Is there a complete gap above band 1 of a rectangular lattice with plane group p2mm?

An atom in the infinite continuum has H = −∇² + V with

V = −0.8 cos y − cos x cos y + 0.6 cos 2y.

The coordinates are the phases bᵢ·r of the cell's reciprocal basis, so ∇² = ∂x² + 0.75∂y², with energies in units of ħ²b₁²/2m. Reciprocal vectors G = (h, j) have integer entries, and |G|² = h² + 0.75j². Bound Δ = min E₂(k) − max E₁(k), over the whole Brillouin zone of the primitive cell.

Bounds are rounded outwards (lower ones down, upper ones up), and squared distances are rounded up. Percentages and bounds on Δ come from the printed numbers, unless marked “before rounding” or “by slope”.

Term by term V ≥ −(0.8×1 + 1×1 + 0.6×1) = −2.4, and subdividing the cell proves V ≥ v = −1.28. Treated as separate oscillators (uncertified), the wells give no gap above band 1, to the digits shown.

well at (in units of π) | per primitive cell | V | curvatures κ | quanta √(2κ) | lowest level
(0, 0.23) | 2 | −1.28 | 0.750, 0.788 | 1.22, 1.26 | −0.04
(1, 0.53) | 2 | −0.61 | 0.0833, 1.79 | 0.408, 1.89 | 0.54

Symmetry and time reversal leave 1/4 of the zone, a quadrilateral with corners Γ = (0, 0), Y = (0, 1/2), X = (1/2, 0) and S = (1/2, 1/2), where |k|² ≤ 7/16. Plane waves up to a cutoff give upper bounds. On the rest H(k) ≥ d(G) = (|G| − |k|max)² − 1.28. If every d exceeds 0.4, subtracting Σ V|G⟩⟨G|V/(d − 0.4) over them (Schur) gives a lower matrix, whose levels below 0.4 are lower bounds at every k. Where a coarse search puts the edges, the two matrices give:

G² up to | waves | least d | E₁ at S | E₂ at X
3 | 11 | (√4 − 0.661)² − 1.28 ≈ 0.5 | [−2.969, −0.280] | [−1.702, 0.165]
6.75 | 23 | (√7 − 0.661)² − 1.28 ≈ 2.7 | [−0.332, −0.319] | [0.1169, 0.1205]
13 | 51 | (√15.75 − 0.661)² − 1.28 ≈ 9.7 | [−0.325664, −0.325638] | [0.118968, 0.118976]

With 51 waves, the symmetry points and corners show that Δ ≤ 0.119 + 0.326 = 0.445:

k | levels for V = 0 | E₁ | E₂
Γ | 0, 3/4 (×2) | [−0.423, −0.422] | [0.339, 0.340]
Y | 3/16 (×2) | [−0.402, −0.401] | [0.189, 0.190]
X | 1/4 (×2) | [−0.337, −0.336] | [0.118, 0.119]
S | 7/16 (×4) | [−0.326, −0.325] | [0.207, 0.208]

In between, use that H(k) − |k|² is affine in k. Cut the domain into six cells and freeze the lowest state of each centre. Its energy is at least E₁ and convex in k, so the corners prove E₁ ≤ −0.261:

corners | top Ritz value there
Γ, Y, (1/4, 1/4) | −0.378, −0.346, −0.363
Γ, (1/4, 0), (1/4, 1/4) | −0.406, −0.377, −0.354
(1/4, 0), X, (1/4, 1/4) | −0.373, −0.287, −0.352
(1/4, 1/4), Y, (1/4, 1/2) | −0.349, −0.381, −0.357
(1/4, 1/4), (1/4, 1/2), S | −0.345, −0.354, −0.275
(1/4, 1/4), X, S | −0.337, −0.280, −0.261

For E₂, cut the domain afresh, and in each cell add to the lower matrix a large multiple of the projector on the centre's lowest state. That has rank one, so the least eigenvalue μ is still at most E₂. For any point c, μ − |k − c|² is concave in k, so its least value at the corners bounds the whole cell. With rounded entries this gives E₂ ≥ 0.091:

corners | μ there | c | squared distance to c | least difference
Γ, Y, (1/4, 1/4) | 0.305, 0.143, 0.267 | (0, 0.47) | 0.166, 0.001, 0.099 | 0.139
Γ, (1/4, 0), (1/4, 1/4) | 0.336, 0.273, 0.256 | (0.25, 0.17) | 0.085, 0.022, 0.005 | 0.251
(1/4, 0), (3/8, 1/8), (1/4, 1/4) | 0.274, 0.163, 0.271 | (3/8, 1/8) | 0.028, 0, 0.028 | 0.163
(1/4, 0), X, (3/8, 1/8) | 0.259, 0.092, 0.170 | X | 0.063, 0, 0.028 | 0.092
(1/4, 1/4), Y, S | 0.260, 0.183, 0.132 | (0.3, 0.5) | 0.050, 0.090, 0.040 | 0.092
(1/4, 1/4), X, S | 0.251, 0.106, 0.192 | (0.5, 0.14) | 0.072, 0.015, 0.098 | 0.091

Conversely, E₁ ≥ −0.325664 at S and E₂ ≤ 0.118976 at X, so Δ ≤ 0.444640. The slack is the distance to that, as a share of its size. Now bisect the worst cell repeatedly, each half keeping its parent's bound if that is better. Here the corner values and distances aren't rounded. For comparison, the last column uses only that √(E + 1.28) has slope at most 1 in k, with at least as many cells.

cells | max E₁ ≤ | min E₂ ≥ | Δ ≥ | slack | time | Δ ≥, by slope
2 + 2 | −0.188 | 0.058 | 0.246 | 45% | 8 ms | −1.017
6 + 6 | −0.261 | 0.092 | 0.353 | 21% | 31 ms | −0.471
24 + 24 | −0.3214 | 0.1189 | 0.4403 | 0.98% | 0.1 s | 0.069
100 + 24 | −0.325636 | 0.118903 | 0.444539 | 0.023% | 0.3 s | 0.302

So 0.444539 ≤ Δ ≤ 0.444640, and the gap is complete. Before rounding, the cutoff's uncertainty in the two levels behind the upper bound makes up 32% of this interval. Discarding the cells whose bounds rule them out puts the maximum within 0.021 of S and the minimum within 0.028 of X, up to symmetry, so the gap is indirect.

The same proof at other depths gives:

V scaled by | max E₁ | min E₂ | Δ
0.25 | [0.266, 0.267] | [0.238, 0.241] | [−0.029, −0.025]
0.5 | [0.080, 0.082] | [0.213, 0.214] | [0.131, 0.134]
0.75 | [−0.118, −0.115] | [0.172, 0.173] | [0.287, 0.291]
1 | [−0.325664, −0.325636] | [0.118903, 0.118976] | [0.444539, 0.444640]

The gap opens between 0.25 and 0.5 times this depth.